Closed-form bounds for a C₂₁H₁₅ radical with four hexagons in the Hubbard model

The molecule is C₂₁H₁₅, with the SMILES C=Cc1cccc(C2=C[CH]c3cccc4cccc2c34)c1. Its 21 carbons, numbered in that order, have one π orbital each, and the 24 bonds are 1–2–…–20, 3–21, 7–21, 8–19, 11–20 and 15–20. The Hamiltonian is H = −t Σ hᵢⱼ + U Σ nᵢ↑nᵢ↓, where hᵢⱼ = Σσ (c†ᵢσ cⱼσ + h.c.) hops along a bond. Here t = 1 and U = 3, so energies are in units of t.

We bracket E₀, the lowest energy of this finite lattice model with 21 π electrons, from the bond graph and its spectrum. Working figures are rounded, while bounds come from interval arithmetic.

Bounds are rounded outwards (lower ones down, upper ones up), and working figures to the nearest. Gaps and percentages come from the printed bounds, and a percentage after “at least” is rounded down.

The graph is bipartite, with the 11 atoms 2, 4, 6, 8, 10, 12, 14, 16, 18, 20 and 21 on one sublattice and 10 on the other, so by Lieb's theorem the ground state has spin 1/2. Its adjacency matrix A has one zero eigenvalue, and the others are ±x, where y = x² solves y¹⁰ − 24y⁹ + 242y⁸ − … + 243 = 0. So x = 2.5062, 2.2084, 1.8213, 1.7321, 1.4312, 1.1830, 1 (twice), 0.8043 and 0.6556. Dropping the repulsion gives E₀ ≥ −2Σx ≥ −28.685.

Langer and Mattis's bound splits H − 15.75 by spin, into two copies of Tσ + 0.75Σsᵢ(nᵢσ − ½), where Tσ is one spin's hopping and sᵢ = 2nᵢ,−σ − 1 = ±1 is conserved. With s the diagonal matrix of those signs, each is at least −½tr√(A² + 0.5625 − 0.75(As + sA)). Changing sign on one sublattice reverses only the last term, so by concavity it can be dropped:
E₀ ≥ 15.75 − tr√(A² + 0.5625) ≈ 15.75 − 2(2.6160 + 2.3323 + 1.9697 + 1.8875 + 1.6158 + 1.4007 + 2×1.2500 + 1.0997 + 0.9961) − 0.75 = −17.8356, and the certified bound is E₀ ≥ −17.836.

Counting closed walks avoids the eigenvalues. From tr A² = 48, Jensen's inequality gives E₀ ≥ 15.75 − 21√(16/7 + 0.5625) ≥ −19.691. The graph has 24 bonds, 34 two-bond paths, 49 three-bond paths, seven three-armed stars and four 6-cycles, so tr A⁴ = 2×24 + 4×34 = 184 and tr A⁶ = 2×24 + 12×34 + 6×49 + 12×7 + 12×4 = 882. The Gauss rule with these moments of y = x² has nodes at the roots of 156y² − 969y + 848, 1.05396 and 5.15757, with weights 14.69659 and 6.30341. It can only overestimate √(y + 0.5625), whose fourth derivative is negative, so E₀ ≥ −18.011, which recovers 91% of the 1.855 that Jensen lost.

For upper bounds, let the two spins fill the negative levels of −A with opposite staggered potentials ±Δ. At Δ = 0.9, with ω = √(x² + Δ²), each eigenvalue ±x contributes −x²/ω to the hopping energy and Δ/ω to the total staggered moment.

x | eigenvalues | ω | x²/ω | Δ/ω
2.5062 | 2 | 2.6629 | 2.3587 | 0.3380
2.2084 | 2 | 2.3847 | 2.0451 | 0.3774
1.8213 | 2 | 2.0315 | 1.6328 | 0.4430
1.7321 | 2 | 1.9520 | 1.5370 | 0.4611
1.4312 | 2 | 1.6907 | 1.2115 | 0.5323
1.1830 | 2 | 1.4864 | 0.9415 | 0.6055
1.0000 | 4 | 1.3454 | 0.7433 | 0.6689
0.8043 | 2 | 1.2070 | 0.5360 | 0.7457
0.6556 | 2 | 1.1135 | 0.3860 | 0.8083
0.0000 | 1 | 0.9000 | 0.0000 | 1.0000

The hopping energy is −24.2704, and the moment per atom is m = 0.58563. Each atom's double occupancy is (1 − mᵢ²)/4, and uneven moments only lower the total, so this spin-density wave's repulsion is at most 15.75(1 − m²) ≈ 10.3483, and E₀ ≤ −13.922. A self-consistent unrestricted determinant reaches −13.984, with |n↑ − n↓| = 0.77 (1), 0.62 (2), 0.61 (21), 0.60 (4, 10, 12, 14, 16), 0.59 (6, 18), 0.58 (9), 0.57 (5), 0.56 (13, 17), 0.51 (8), 0.48 (3, 7), 0.47 (19) and 0.46 (11, 15, 20) on the atoms in brackets.

A product of singlets puts the six-electron ground state on the hexagons {3, 4, 5, 6, 7, 21} and {8, 9, 10, 11, 19, 20} (at most −4.4333 each) and the two-electron one on 1–2, 13–14, 15–16 and 17–18 (1.5 − √6.25 = −1.0000 each), and leaves one electron on atom 12. The other eight bonds average to zero, so E₀ ≤ −12.866.

With the unrestricted determinant, −17.836 ≤ E₀ ≤ −13.984, a gap of 28% of that state's binding energy from separate atoms. A matrix-product state of bond dimension 200 reaches −16.200, so at least 57% of that gap is on the upper side. Redoing the closed-form constructions at other U gives:

U | E₀ ≥ | ≤ spin-density wave | ≤ product of singlets | gap to the best of these
0.5 | −26.314 | −26.065 | −21.612 | 0.96%
1 | −24.195 | −23.453 | −19.448 | 3.2%
2 | −20.639 | −18.292 | −15.763 | 13%
4 | −15.606 | −11.026 | −10.651 | 42%
8 | −10.105 | −5.861 | −5.984 | 69%
16 | −5.686 | −2.982 | −3.105 | 83%